The spectral gap from a supersymmetric partner

(a) On the line let W = −(3/2)e^(−2x) − (1/4)e^(−x) + 3 and H₋ = −d²/dx² + W² − W′. Its gap Δ is the slowest relaxation rate of the diffusion dX = −2W(X)dt + √2·dB. Bound Δ.
(b) As in (a), with W = −2e^(−2x) − (1/4)e^(−x) + 3.
(c) As in (a), with W = −3e^(−2x) − (1/4)e^(−x) + 3.

Bounds are rounded outwards (lower ones down, upper ones up). Percentages come from the rounded numbers as printed.

(a) With Q = d/dx + W, H₋ = Q†Q annihilates the normalizable exp(−∫W). QQ† has the same spectrum without that zero, so Δ is the lowest level of H = QQ† = −d²/dx² + V, with V = W² + W′. Put y = e^(−x) > 0, so that y′ = −y and V = 9y⁴/4 + 3y³/4 − 95y²/16 − 5y/4 + 9.

The Bakry–Émery bound Δ ≥ inf 2W′ says nothing, as 2W′ = 6y² + y/2 gets down to 0.

For real w(x), integrating ‖ψ′ + wψ‖² by parts gives H = A†A + U, with A = d/dx + w and U = V + w′ − w². As A†A ≥ 0, Δ ≥ inf U, and a number lies under U if the difference can be written with no negative term.

With w = ay², U = (9/4 − a²)y⁴ + 3y³/4 − (2a + 95/16)y² − 5y/4 + 9, and inf U is largest near a = −0.849. For w = −y²,
  w′ = 2y² and w² = y⁴
  U = 5y⁴/4 + 3y³/4 − 63y²/16 − 5y/4 + 9
  U − 17/3 = 5y⁴/4 + 3y³/4 − 63y²/16 − 5y/4 + 10/3 = (5/4)(y² + 3y/10 − 13/8)² + (1/80)(y − 5/4)² + 5/384 ≥ 0
so Δ ≥ 17/3 > 5.66.

With w = by² + a, U = (9/4 − b²)y⁴ + 3y³/4 − (2ab + 2b + 95/16)y² − 5y/4 + 9 − a², and inf U is largest near a = 0.944 and b = −1.50. For w = 1 − 3y²/2,
  w′ = 3y² and w² = 9y⁴/4 − 3y² + 1
  U = 3y³/4 + y²/16 − 5y/4 + 8
  U − 37/5 = 3y³/4 + y²/16 − 5y/4 + 3/5 = (y − 2/3)²(3y/4 + 31/48) + (5/12)(y − 13/15)² ≥ 0
so Δ ≥ 37/5 = 7.4.

No orthogonality is needed for an upper bound on the partner. Take ψ = φ = y² e^(−3y), so that ψ′/φ = 3y − 2. Averaging over the normalized φ², ⟨yⁿ⁺¹⟩/⟨yⁿ⟩ = (n + 4)/6, so ⟨y⟩ = 2/3, ⟨y²⟩ = 5/9, ⟨y³⟩ = 5/9 and ⟨y⁴⟩ = 35/54. Then
  kinetic = ⟨9y² − 12y + 4⟩ = 5 − 8 + 4 = 1
  potential = ⟨9y⁴/4 + 3y³/4 − 95y²/16 − 5y/4 + 9⟩ = 35/24 + 5/12 − 475/144 − 5/6 + 9 = 971/144
and Δ ≤ 1 + 971/144 = 1115/144 < 7.75.

So 7.40 ≤ Δ ≤ 7.75, a gap of 4.6% of Δ itself. Numerically (uncertified) Δ ≈ 7.660. On the same scale the lower bounds 5.66 and 7.40 miss it by 26% and 3.4%, and the upper by 1.2%.

(b) Put y = e^(−x) > 0, so that y′ = −y and V = 4y⁴ + y³ − 127y²/16 − 5y/4 + 9.

The Bakry–Émery bound Δ ≥ inf 2W′ says nothing, as 2W′ = 8y² + y/2 gets down to 0.

With w = ay², U = (4 − a²)y⁴ + y³ − (2a + 127/16)y² − 5y/4 + 9, and inf U is largest near a = −1.12. For w = −y²,
  w′ = 2y² and w² = y⁴
  U = 3y⁴ + y³ − 95y²/16 − 5y/4 + 9
  U − 28/5 = 3y⁴ + y³ − 95y²/16 − 5y/4 + 17/5 = y(y − 1)²(3y + 7) + (81/16)(y − 22/27)² + 7/180 ≥ 0
so Δ ≥ 28/5 = 5.6.

With w = by² + a, U = (4 − b²)y⁴ + y³ − (2ab + 2b + 127/16)y² − 5y/4 + 9 − a², and inf U is largest near a = 0.952 and b = −2.00. For w = 1 − 2y²,
  w′ = 4y² and w² = 4y⁴ − 4y² + 1
  U = y³ + y²/16 − 5y/4 + 8
  U − 7667/1024 = y³ + y²/16 − 5y/4 + 525/1024 = (y − 5/8)²(y + 21/16) ≥ 0
so Δ ≥ 7667/1024 > 7.48.

Take ψ = φ = y² e^(−7y/2), so that ψ′/φ = 7y/2 − 2. Averaging over the normalized φ², ⟨yⁿ⁺¹⟩/⟨yⁿ⟩ = (n + 4)/7, so ⟨y⟩ = 4/7, ⟨y²⟩ = 20/49, ⟨y³⟩ = 120/343 and ⟨y⁴⟩ = 120/343. Then
  kinetic = ⟨49y²/4 − 14y + 4⟩ = 5 − 8 + 4 = 1
  potential = ⟨4y⁴ + y³ − 127y²/16 − 5y/4 + 9⟩ = 480/343 + 120/343 − 635/196 − 5/7 + 9 = 9323/1372
and Δ ≤ 1 + 9323/1372 = 10695/1372 < 7.80.

So 7.48 ≤ Δ ≤ 7.80, a gap of 4.2% of Δ itself. Numerically (uncertified) Δ ≈ 7.703. On the same scale the lower bounds 5.60 and 7.48 miss it by 27% and 2.9%, and the upper by 1.3%.

(c) Put y = e^(−x) > 0, so that y′ = −y and V = 9y⁴ + 3y³/2 − 191y²/16 − 5y/4 + 9.

The Bakry–Émery bound Δ ≥ inf 2W′ says nothing, as 2W′ = 12y² + y/2 gets down to 0.

With w = ay², U = (9 − a²)y⁴ + 3y³/2 − (2a + 191/16)y² − 5y/4 + 9, and inf U is largest near a = −1.64. For w = −2y²,
  w′ = 4y² and w² = 4y⁴
  U = 5y⁴ + 3y³/2 − 127y²/16 − 5y/4 + 9
  U − 45/8 = 5y⁴ + 3y³/2 − 127y²/16 − 5y/4 + 27/8 = (y − 5/6)²(5y² + 59y/6 + 243/50) + 143y²/1200 + 23y/1080 ≥ 0
so Δ ≥ 45/8 = 5.625.

With w = by² + a, U = (9 − b²)y⁴ + 3y³/2 − (2ab + 2b + 191/16)y² − 5y/4 + 9 − a², and inf U is largest near a = 0.961 and b = −3.00. For w = 1 − 3y²,
  w′ = 6y² and w² = 9y⁴ − 6y² + 1
  U = 3y³/2 + y²/16 − 5y/4 + 8
  U − 303/40 = 3y³/2 + y²/16 − 5y/4 + 17/40 = (y − 1/2)²(3y/2 + 5/4) + (5/16)(y − 3/5)² ≥ 0
so Δ ≥ 303/40 = 7.575.

Take ψ = φ = y² e^(−4y), so that ψ′/φ = 4y − 2. Averaging over the normalized φ², ⟨yⁿ⁺¹⟩/⟨yⁿ⟩ = (n + 4)/8, so ⟨y⟩ = 1/2, ⟨y²⟩ = 5/16, ⟨y³⟩ = 15/64 and ⟨y⁴⟩ = 105/512. Then
  kinetic = ⟨16y² − 16y + 4⟩ = 5 − 8 + 4 = 1
  potential = ⟨9y⁴ + 3y³/2 − 191y²/16 − 5y/4 + 9⟩ = 945/512 + 45/128 − 955/256 − 5/8 + 9 = 3503/512
and Δ ≤ 1 + 3503/512 = 4015/512 < 7.842.

So 7.575 ≤ Δ ≤ 7.842, a gap of 3.4% of Δ itself. Numerically (uncertified) Δ ≈ 7.7554. On the same scale the lower bounds 5.625 and 7.575 miss it by 27% and 2.3%, and the upper by 1.1%.